Forces and potentials from energy bounds for ¹Σ⁺, ³Σ⁺ and ³Π in NeBe¹²⁺ at R = 0.3 bohr

Two electrons move in the continuum around fixed nuclei: Ne and Be are a distance R apart, where R = 0.3. In atomic units Ĥ = h₁ + h₂ + 1/r₁₂, with h = −∇²/2 − 10/r_Ne − 4/r_Be. Energies omit the nuclear repulsion, 40/0.3 ≈ 133.333. The point group is C∞v, of whose rotations about the z axis only multiples of 45° are used to sort the states. In each of the sectors ¹Σ⁺ (totally symmetric), ³Σ⁺ and ³Π (transforming like x), the levels are E₀ ≤ E₁ ≤ …, with each multiplet counted once. What does an enclosure of E₀ prove about the exact state?

Bounds are rounded outwards (lower ones and ρ down, upper ones up), and the factor 2λ + 2c − s is rounded up. Relative widths come from the printed numbers.

Certified lower bounds on the levels of h include −63.727 (1σ), −29.048 (2σ), −21.476 (1π), −19.108 (3σ), −11.845 (4σ), −11.062 (2π) and −9.986 (3π). Their sums bound the levels of Ĥ, as the repulsion is positive. Bazley's projection, 1/r₁₂ ≥ (Q r₁₂ Q)⁻¹ with Q spanned by the pairs of 43 orbitals, restores part of it:

sector | some low configurations without repulsion | Bazley's E₀ ≥ | Bazley's E₁ ≥
¹Σ⁺ | (1σ)² −127.454, 1σ 2σ −92.775, 1σ 3σ −82.835 | −121.830 | −89.361
³Σ⁺ | 1σ 2σ −92.775, 1σ 3σ −82.835, 1σ 4σ −75.572 | −90.059 | −80.743
³Π | 1σ 1π −85.203, 1σ 2π −74.789, 1σ 3π −73.713 | −82.698 | −73.319

A normalized ψ of K correlated Gaussians has λ = ⟨Ĥ⟩ and r = (Ĥ − λ)ψ. Even with half its kinetic energy, h is certified to stay above −116. So with T the electrons' kinetic energy and any s > 0, Ĥ + c ≥ (T + s)/2 for c = 232 + s/2. Given ρ ≤ E₁ and μ ≥ ⟨r|(Ĥ + c)⁻¹|r⟩, the weighted Temple inequality bounds λ − E₀ by ε = μ(ρ + c)/(ρ − λ). Where Bazley's bound on E₀ is closer, ε is the distance to that. The part χ of ψ orthogonal to the exact state lies above ρ and has ⟨χ|Ĥ − E₀|χ⟩ ≤ ε, so ‖χ‖² ≤ b = ε/(ρ − λ) and ⟨χ|T|χ⟩ ≤ τ = 2ε + (2λ + 2c − s)b. By hydrogen's inequality ⟨χ|1/r|χ⟩ ≤ ‖χ‖‖∇χ‖, its 1/r₁₂ is at most √(bτ), and its Σ1/r over both electrons twice that. For an operator A ≥ 0, √⟨A⟩ obeys the triangle inequality, so the exact mean lies between the two values (√⟨ψ|A|ψ⟩ ± √⟨χ|A|χ⟩)², once the larger is divided by 1 − b. Each step is rounded outwards, with μ covering the rounding of λ, and each ± has one more unit in its last digit for the rounding of the root before it.

¹Σ⁺ has ρ = −89.37, s = 50 and c = 257. Some smaller bases give:

K | λ | μ | ε | b | τ | √(T in ψ) ± √τ | exact T
16 | −121.369 | 0.0539 | 0.283 | 0.00885 | 2.53 | 9.67 ± 1.61 | [64, 129]
32 | −121.3887 | 0.00525 | 0.0275 | 0.000859 | 0.246 | 9.670 ± 0.497 | [84, 104]
64 | −121.39057 | 0.000399 | 0.00209 | 6.53×10⁻⁵ | 0.0187 | 9.670 ± 0.138 | [90.8, 96.3]

At K = 128 (5.1 s), λ = −121.390704 and μ = 2.58×10⁻⁵. Rounding up, ε = 0.000136, b = 0.000136/32.020704 = 4.25×10⁻⁶, τ = 2·0.000136 + 221.22·4.25×10⁻⁶ = 0.00122 and √(bτ) = 7.21×10⁻⁵.

A | mean in ψ | its root ± √(bound in χ) | exact mean | relative width
T | 93.51797 | 9.6705 ± 0.0351 | [92.8, 94.2] | 1.5%
1/r₁₂ | 5.897351 | 2.42845 ± 0.00851 | [5.856, 5.939] | 1.4%
Σ1/r_Ne | 19.17965 | 4.3795 ± 0.0122 | [19.07, 19.29] | 1.1%
Σ1/r_Be | 7.25239 | 2.6930 ± 0.0122 | [7.18, 7.32] | 1.9%

³Σ⁺ has ρ = −80.75, s = 50 and c = 257. Some smaller bases give:

K | λ | μ | ε | b | τ | √(T in ψ) ± √τ | exact T
32 | −90.007 | 0.0240 | 0.052 | 0.00562 | 1.71 | 8.74 ± 1.32 | [55, 102]
64 | −90.0165 | 0.00244 | 0.0425 | 0.00459 | 1.39 | 8.74 ± 1.19 | [57, 100]
128 | −90.01745 | 0.000204 | 0.00388 | 0.000419 | 0.127 | 8.743 ± 0.358 | [70, 83]

At K = 256 (22 s), λ = −90.017515 and μ = 3.99×10⁻⁵. Rounding up, ε = 0.000759, b = 0.000759/9.267515 = 8.19×10⁻⁵, τ = 2·0.000759 + 283.97·8.19×10⁻⁵ = 0.0248 and √(bτ) = 0.00143.

A | mean in ψ | its root ± √(bound in χ) | exact mean | relative width
T | 76.4411 | 8.743 ± 0.159 | [73.6, 79.3] | 7.5%
1/r₁₂ | 2.71161 | 1.6467 ± 0.0380 | [2.58, 2.84] | 9.6%
Σ1/r_Ne | 13.38440 | 3.6585 ± 0.0536 | [12.99, 13.79] | 6.0%
Σ1/r_Be | 8.83154 | 2.9718 ± 0.0536 | [8.51, 9.16] | 7.4%

³Π has ρ = −73.32, s = 50 and c = 257 (its Gaussians also reach ³Φ, which Bazley's bound puts above −69.011). Some smaller bases give:

K | λ | μ | ε | b | τ | √(T in ψ) ± √τ | exact T
32 | −82.659 | 0.00594 | 0.039 | 0.00418 | 1.33 | 8.08 ± 1.17 | [47, 86]
64 | −82.6615 | 0.000999 | 0.0197 | 0.00211 | 0.670 | 8.083 ± 0.820 | [52, 80]
128 | −82.66188 | 0.000228 | 0.00449 | 0.000481 | 0.153 | 8.083 ± 0.393 | [59, 72]

At K = 256 (28 s), λ = −82.66195 and μ = 7.06×10⁻⁵. Rounding up, ε = 0.00139, b = 0.00139/9.34195 = 0.000149, τ = 2·0.00139 + 298.68·0.000149 = 0.0473 and √(bτ) = 0.00266.

A | mean in ψ | its root ± √(bound in χ) | exact mean | relative width
T | 65.3341 | 8.083 ± 0.219 | [61.8, 69.0] | 11%
1/r₁₂ | 2.47856 | 1.5743 ± 0.0517 | [2.31, 2.65] | 14%
Σ1/r_Ne | 12.64405 | 3.5558 ± 0.0731 | [12.1, 13.2] | 8.7%
Σ1/r_Be | 6.00853 | 2.4512 ± 0.0731 | [5.65, 6.38] | 12%

The total energy E is E₀ ∈ [λ − ε, λ] plus the centres' own [133.3333, 133.3334]. The virial theorem gives the force on a uniform stretch, −R dE/dR = E + ⟨T⟩:

state | E | E + ⟨T⟩ | dE/dR | the frame tends to
¹Σ⁺ | [11.9424, 11.9427] | [104.7424, 106.1427] | [−353.9, −349.1] | expand
³Σ⁺ | [43.3150, 43.3159] | [116.9150, 122.6159] | [−409, −389] | expand
³Π | [50.6699, 50.6715] | [112.4699, 119.6715] | [−399, −374] | expand

The exact means are ordered (with overlapping ones in braces) as follows.
T: ³Π < ³Σ⁺ < ¹Σ⁺
1/r₁₂: {³Π, ³Σ⁺} < ¹Σ⁺
Σ1/r_Ne: {³Π, ³Σ⁺} < ¹Σ⁺
Σ1/r_Be: ³Π < ¹Σ⁺ < ³Σ⁺